Ground-state bootstrap of a Kerr oscillator with one- and two-photon driving

A bosonic mode a has, with no cut-off on the number of quanta,
  H = a†²a² − 4a†a − 0.25(a† + a) + 0.5(a†² + a²).
Bound its lowest eigenvalue E₀ on both sides.

Bounds, including derived ones, are rounded outwards (lower ones down, upper ones up). Widths and growth factors come from the printed numbers.

Means are taken in a ground state, averaged over complex conjugation, so they are real. The equation of motion is
  [a, H] = 2a†a² + a† − 4a − 0.25
For y(m, n) = ⟨a†ᵐaⁿ⟩, stationarity is the recursion
  2(m − n) y(m + 1, n + 1) − n y(m + 1, n − 1) + (m − n)(m + n − 5) y(m, n) + m y(m − 1, n + 1) + 0.25n y(m, n − 1) − 0.25m y(m − 1, n) − 0.5n(n − 1) y(m, n − 2) + 0.5m(m − 1) y(m − 2, n) = 0
Some of its first cases, as ⟨[O, H]⟩ = 0, are
  O = a: 2⟨a†a²⟩ − 3⟨a⟩ − 0.25 = 0
  O = a²: 4⟨a†a³⟩ − 6⟨a²⟩ + 2⟨a†a⟩ − 0.5⟨a⟩ + 1 = 0
  O = a†a²: 2⟨a†²a³⟩ − ⟨a³⟩ + 0.25⟨a²⟩ − 0.5⟨a†a⟩ + ⟨a⟩ = 0
  O = a³: 6⟨a†a⁴⟩ − 6⟨a³⟩ + 3⟨a†a²⟩ − 0.75⟨a²⟩ + 3⟨a⟩ = 0
No operator lowers the ground energy, so ⟨O†[H, O]⟩ ≥ 0:
  O = a: −2⟨a†²a²⟩ − ⟨a²⟩ + 4⟨a†a⟩ + 0.25⟨a⟩ ≥ 0
  O = a†: 2⟨a†²a²⟩ + ⟨a²⟩ − 0.25⟨a⟩ − 4 ≥ 0
  O = a†a: −2⟨a²⟩ + 0.25⟨a⟩ ≥ 0
  O = a²: −4⟨a†³a³⟩ − 2⟨a†a³⟩ + 6⟨a†²a²⟩ + 0.5⟨a†a²⟩ − ⟨a²⟩ ≥ 0
  O = a†²: 4⟨a†³a³⟩ + 2⟨a†a³⟩ + 18⟨a†²a²⟩ − 0.5⟨a†a²⟩ + 5⟨a²⟩ − ⟨a⟩ − 12 ≥ 0

For a short certificate, H equals −7.63 + v†Gv, where the positive pivots of G's Gaussian elimination show that it is a sum of squares:
  v = (a², a†a, a†², a, a†, 1), G = [0.08387, −0.1357, 0, −0.03243, −0.004484, 0.5541; −0.1357, 0.8884, 0.1357, 0.074652, −0.03382, −2.509; 0, 0.1357, 0.02773, 0.004484, −0.008402, −0.3268; −0.03243, 0.074652, 0.004484, 0.014654, 0.0013, −0.2682; −0.004484, −0.03382, −0.008402, 0.0013, 0.004026, 0.068824; 0.5541, −2.509, −0.3268, −0.2682, 0.068824, 7.570514], pivots ≈ 0.084, 0.67, 2.0×10⁻⁴, 0.0014, 6.2×10⁻⁴, 0.022
So E₀ ≥ −7.63.

By themselves, squares O†O with O above degree 2 add nothing, since their leading terms can't cancel. They count in the rows that impose both ⟨O†O⟩ ≥ 0 and ⟨O†[H, O]⟩ ≥ 0. The table has the least and greatest ⟨H⟩ that the constraints allow, for all O up to a degree, from exactly checked semidefinite duals. The width between them is relative to 1.03, the best upper bound's gain over the best coherent state, whose energy is about −6.281.

constraints | free moments | lower | upper | width | seconds
squares only | 8 | −7.601 | none | — | 0.02
both, degree 2 | 7 | −7.530 | −2.759 | 4.6 | 0.03
both, degree 3 | 10 | −7.421 | −6.750 | 0.65 | 0.05
both, degree 4 | 13 | −7.3186 | −7.101 | 0.21 | 0.09
both, degree 5 | 16 | −7.31063085 | −7.275 | 0.035 | 0.2
both, degree 6 | 19 | −7.31063085 | −7.31063084 | 9.7×10⁻⁹ | 0.5

A trial state with 70 oscillator states gives E₀ ≤ −7.31063084. With constraints left out at degree 5, and a looser tolerance that alone can cost up to 2×10⁻⁸, each bound's distance from the opposite end of the best interval, [−7.31063085, −7.31063084], grows by the factor in brackets:

restriction | lower | upper
O above degree 2 only annihilates | −7.400 (×8.9×10⁶) | −3.935 (×95)
O above degree 2 has at most one creation operator | −7.376 (×6.5×10⁶) | −6.389 (×26)
⟨O†[H, O]⟩ ≥ 0 only to degree 4, stationarity kept | −7.31063086 (×2.0) | −7.179 (×3.7)
⟨O†O⟩ only to degree 4 | −7.31063085 (×1.0) | −7.266 (×1.3)

With ⟨H⟩ at most the trial state's energy, the constraints bound other means, beside uncertified values.

mean of | certified at degree 5 | an optimum with squares only
a†a | [2.78107, 2.78108] | 2.81
a†²a² | [5.81150, 5.81151] | 5.72
a† + a | [0.56629, 0.56630] | 0.37
a†² + a² | [−3.71256, −3.71255] | −3.94

The best coherent state, rounded to a = 0.1 + 1.6i, gives E₀ ≤ −6.275. On the Fock states |1⟩, |2⟩, |3⟩, |4⟩, |5⟩,
  H = [−4, −0.25√2, 0.5√6, 0, 0; −0.25√2, −6, −0.25√3, √3, 0; 0.5√6, −0.25√3, −6, −0.5, √5; 0, √3, −0.5, −4, −0.25√5; 0, 0, √5, −0.25√5, 0],
and the vector (−0.33, 0.46, 1, −0.15, −0.32) gives E₀ ≤ −7.242. The ratio ⟨a†²a²⟩/⟨a†a⟩² is in [0.7513, 0.7514], so the number distribution is narrower than Poisson's.